Proving Temple's hypothesis for ¹A′ and ³A′ in LiH₂³⁺ (isosceles triangle with apex angle 45°, R = 1.25 bohr)

Two electrons move in the continuum around fixed nuclei: Li and H(2) are each a distance R from H(1), at an angle of 45°, where R = 1.25. In atomic units Ĥ = h₁ + h₂ + 1/r₁₂, with h = −∇²/2 − 3/r_Li − 1/r_H(1) − 1/r_H(2). Energies omit the nuclear repulsion, 3/0.9567 + 1/1.25 + 3/1.25 ≈ 6.336. The point group is Cs, with Li at (0.37, 0, 0), H(1) at (−0.73, −0.60, 0) and H(2) at (−0.38, 0.60, 0). In each of the sectors ¹A′ (totally symmetric) and ³A′, the levels are E₀ ≤ E₁ ≤ …, with each multiplet counted once. How much repulsion must a bound on E₁ keep for Temple's inequality to bound E₀?

Bounds are rounded outwards (lower ones and ρ down, upper ones up). Gaps and widths come from the printed numbers, and the gaps are rounded up.

For a normalized ψ of K symmetrized correlated Gaussians, λ = ⟨Ĥ⟩ is an upper bound and r = (Ĥ − λ)ψ is the residual. If λ < ρ ≤ E₁, then (Ĥ − E₀)(Ĥ − ρ) ≥ 0, which gives Temple's E₀ ≥ λ − ‖r‖²/(ρ − λ). Even with half its kinetic energy, h is certified to stay above −11.3. So with T the electrons' kinetic energy and any s > 0, Ĥ + c ≥ (T + s)/2 for c = 22.6 + s/2. Dividing the product by Ĥ + c discounts the residual's short wavelengths, and gives the weighted bound E₀ ≥ λ − μ(ρ + c)/(ρ − λ) for a certified μ ≥ 2⟨r|(T + s)⁻¹|r⟩. Both norms are rounded up far enough to cover the rounding of λ.

The states of h below −0.98 are counted by the eigenvalues above 1 of its Birman–Schwinger kernel. Expanding that in 1518 Sturmians, with a bound on the rest, shows that eigenvalue number 15 is at most 0.924, so there are only 14: 10×a′ + 4×a″. Gaussian orbitals |i⟩ approximate those, and 11×a′ + 4×a″ more, marked °, allow for correlation. Bounds on their residuals prove h ≥ Σ eᵢ|i⟩⟨i| − 0.98(1 − P), where P projects on all 29. These are the main ones used below, with their radius about the centre of charge, their mean inverse distance from each kind of centre (which shows where they sit) and their e:

orbital | √⟨r²⟩ | ⟨1/r_Li⟩ | ⟨1/r_H(1)⟩ | ⟨1/r_H(2)⟩ | e
1a′ | 0.648 | 2.96 | 0.84 | 1.12 | −6.390
2a′ | 1.16 | 1.12 | 1.21 | 1.23 | −3.207
3a′ | 1.29 | 0.94 | 0.97 | 1.08 | −2.772
4a′ | 1.9 | 0.88 | 0.51 | 0.59 | −2.129
5a′ | 2.1 | 0.63 | 0.70 | 0.61 | −1.510
6a′ | 2.3 | 0.56 | 0.59 | 0.60 | −1.445
7a′ | 2.6 | 0.51 | 0.50 | 0.50 | −1.358
9a′ | 3.0 | 0.46 | 0.44 | 0.48 | −1.263
12a′° | 2.3 | 0.87 | 0.68 | 0.91 | −0.577
15a′° | 2.2 | 0.74 | 1.22 | 1.12 | −0.419

Without repulsion a configuration has its bare energy, the sum of its e. A state with an electron outside P is only known to lie above −6.390 − 0.98 = −7.370, a ceiling on every bound from these orbitals. Bazley's projection restores part of the repulsion: by Cauchy–Schwarz, 1/r₁₂ is at least the operator that is (Q r₁₂ Q)⁻¹ on a set Q of configurations and 0 elsewhere, so that replacement lowers every level. A bound is set either by an eigenvalue of the matrix inside Q or by something left outside. Q starts from the lowest two configurations. Each later step adds the lowest one outside if that holds the bound down, and otherwise the one that gains most at that step. The first few give a certificate: with their bare energies D on a diagonal and a rounded matrix M ≥ Q r₁₂ Q, completing squares in D + M⁻¹ − x leaves as many negative ones as there are eigenvalues below x. That is done with the exact M⁻¹ and shown rounded, without terms under 0.0005, and rounding M and x can leave it a little below the table's row for the same configurations. The conclusions use each table's last row, and not these short certificates. Each table also shows how far below λ the two bounds on E₀ fall with that ρ, rounded up.

¹A′ has 21·22/2 (a′⊗a′) + 8·9/2 (a″⊗a″) = 267 configurations. With K = 256 (26 s), λ = −11.0700852, ‖r‖² = 0.331, s = 5, c = 25.1 and μ = 2.99×10⁻⁶.

added to Q | its bare energy | ρ set by | ρ | ρ − λ | Temple gap | weighted gap
nothing |  | 1a′ 2a′ | −9.597 | 1.4730852 | 0.225 | 0.0000315
(1a′)² | −6.390 − 6.390 = −12.780 | 1a′ 2a′ | −9.597 | 1.4730852 | 0.225 | 0.0000315
1a′ 2a′ | −6.390 − 3.207 = −9.597 | 1a′ 3a′ | −9.162 | 1.9080852 | 0.174 | 0.0000250
1a′ 3a′ | −6.390 − 2.772 = −9.162 | Q's matrix | −8.755 | 2.3150852 | 0.143 | 0.0000212
1a′ 6a′ | −6.390 − 1.445 = −7.835 | Q's matrix | −8.743 | 2.3270852 | 0.143 | 0.0000211
1a′ 12a′° | −6.390 − 0.577 = −6.967 | Q's matrix | −8.730 | 2.3400852 | 0.142 | 0.0000210
1a′ 7a′ | −6.390 − 1.358 = −7.748 | Q's matrix | −8.720 | 2.3500852 | 0.141 | 0.0000209
all 267 |  | Q's matrix | −8.614 | 2.4560852 | 0.135 | 0.0000201

Dropping the repulsion already gives ρ > λ. For the first three, with x = −8.757:

rows of M | rows of M⁻¹, to four decimals | diagonal of D + M⁻¹ − x
0.734  −0.160  0.003 | 1.4018  0.1811  0.0042 | −2.6212
−0.160  1.240  −0.053 | 0.1811  0.8313  0.0338 | −0.0087
0.003  −0.053  1.289 | 0.0042  0.0338  0.7772 | 0.3722

The quadratic form is about −2.621(v₁ − 0.069v₂ − 0.002v₃)² + 0.372(v₃ + 0.091v₂)² + 0.0007v₂². Outside Q nothing is below 1a′ 4a′ at −8.519, so E₁ ≥ −8.757, against the table's −8.755.

³A′ has 21·20/2 (a′⊗a′) + 8·7/2 (a″⊗a″) = 238 configurations. With K = 256 (25 s), λ = −8.797614, ‖r‖² = 0.362, s = 5, c = 25.1 and μ = 2.04×10⁻⁵.

added to Q | its bare energy | ρ set by | ρ | ρ − λ | Temple gap | weighted gap
nothing |  | 1a′ 3a′ | −9.162 | −0.364386 | no bound | no bound
1a′ 2a′ | −6.390 − 3.207 = −9.597 | Q's matrix | −8.881 | −0.083386 | no bound | no bound
1a′ 3a′ | −6.390 − 2.772 = −9.162 | 1a′ 4a′ | −8.519 | 0.278614 | 1.30 | 0.001215
1a′ 4a′ | −6.390 − 2.129 = −8.519 | Q's matrix | −8.458 | 0.339614 | 1.07 | 0.001000
1a′ 9a′ | −6.390 − 1.263 = −7.653 | Q's matrix | −8.445 | 0.352614 | 1.03 | 0.000964
3a′ 4a′ | −2.772 − 2.129 = −4.901 | Q's matrix | −8.438 | 0.359614 | 1.01 | 0.000946
1a′ 15a′° | −6.390 − 0.419 = −6.809 | Q's matrix | −8.432 | 0.365614 | 0.991 | 0.000931
all 238 |  | Q's matrix | −8.382 | 0.415614 | 0.872 | 0.000821

In this order it takes two configurations to lift ρ above λ. For the first three, with x = −8.459:

rows of M | rows of M⁻¹, to four decimals | diagonal of D + M⁻¹ − x
1.396  −0.038  −0.088 | 0.7191  0.0188  0.0365 | −0.4189
−0.038  1.423  0.014 | 0.0188  0.7033  −0.0047 | 0.0003
−0.088  0.014  1.726 | 0.0365  −0.0047  0.5813 | 0.5213

The quadratic form is about 0.521(v₃ + 0.070v₁ − 0.009v₂)² − 0.421(v₁ − 0.046v₂)² + 0.0011v₂². Outside Q nothing is below 1a′ 5a′ at −7.900, so E₁ ≥ −8.459, against the table's −8.458.

Below, E₀ is enclosed by λ and the smallest gap. Separate Ritz calculations bound E₁ from above. The width of E₀'s enclosure is given relative to the ionization energy (the ion's ground energy, from a separate trial function, less this level's upper bound: −6.389 + 11.070 = 4.681 for ¹A′, −6.389 + 8.797 = 2.408 for ³A′).

sector | leading configurations of E₀ → E₁ (uncertified) | E₀ | width | E₁ | E₁ − E₀
¹A′ | (1a′)² (97%) → 1a′ 2a′ (91%) | [−11.0701053, −11.0700852] | 0.00043% | [−8.614, −8.569] | [2.456, 2.502]
³A′ | 1a′ 2a′ (98%) → 1a′ 3a′ (97%) | [−8.798435, −8.797614] | 0.034% | [−8.382, −8.372] | [0.415, 0.427]

The second Ritz value of ψ's Gaussians, −8.559 in ¹A′ and −8.334 in ³A′, is above E₁ and would be a false ρ. The lowest triplet is ³A′, as the same methods give ³A″ ≥ −8.089.